The saturation field of a spin-½ Heisenberg strip with two sites, two triangles and three squares per cell

Each cell n ∈ ℤ has spins aₙ and bₙ of length ½ (ħ = 1), and

H = H₀ − h Sᶻ_total, with H₀ = Σₙ [aₙ·bₙ + bₙ·aₙ₊₁ + 0.5 (aₙ·bₙ₊₁ + bₙ·aₙ₊₂) + aₙ·aₙ₊₂].

Bracket h_sat, the least h at which the polarized state is a ground state.

Upper bounds are rounded up, after adding a tiny safety margin.

The polarized state has ⟨H₀⟩ = 3 × 1/4 + 2 × 0.5 × 1/4 = 1 per cell. A magnon (one spin lowered by a step) of momentum k costs an eigenvalue of h + T, where the Hermitian matrix T has

T_aa = −2.5 + cos 2k, T_bb = −1.5, T_ab = 0.5 + 0.5 e^(−ik) + 0.25 e^(ik) + 0.25 e^(−2ik).

With u = cos k, det(h + T) = h² + 2u²h − 5h − 0.5u³ − 4u² − 0.625u + 5.125. This is h(h − 3) at k = 0 and (h − 1.5)² at k = π. Over all k, the largest root in h occurs at k ≈ 0.468π. Below it a magnon lowers the energy, so h_sat ≥ h₁ ≈ 3.575407.

For each spin let ν = ½ − Sᶻ and β = S⁺. Then, summing the quadratic form over sites, H = const + β†(h + T)β + V, with

V = Σₙ [ν(aₙ)ν(bₙ) + ν(bₙ)ν(aₙ₊₁) + 0.5 [ν(aₙ)ν(bₙ₊₁) + ν(bₙ)ν(aₙ₊₂)] + ν(aₙ)ν(aₙ₊₂)].

Every part is nonnegative at h₁, so h_sat = h₁ exactly.

For comparison, H is the sum of the translates of

K = (1/2) (a₁·b₁ + a₂·b₂ + b₁·a₂ + b₂·a₃ + a₁·b₂ + b₁·a₃) + a₁·a₃ − h[(1/3) (aᶻ₁ + aᶻ₂ + aᶻ₃) + (1/2) (bᶻ₁ + bᶻ₂)],

whose polarized state lies below all its states with 1, 2, 3 and 4 magnons beyond h ≈ 4.50000, 3.204, 1.851 and 0.900 respectively (no larger number needs more than the highest of these), so h_sat ≤ 4.50001. Adding to K the best terms that cancel between translates gives 3.57541.

With coupling g on aₙ·bₙ + bₙ·aₙ₊₁ + aₙ·aₙ₊₂, the cluster a₁…a₄ confirms each h₁ as h_sat to 0.00001:

g | h₁ | reached at
0.25 | 1.5 | k = 0
0.5 | 2 | k = 0
1.5 | (135 + 3√105)/32 ≈ 5.1794 | k ≈ 0.470π
2 | 6.7889 | k ≈ 0.472π
3 | 10.0135 | k ≈ 0.475π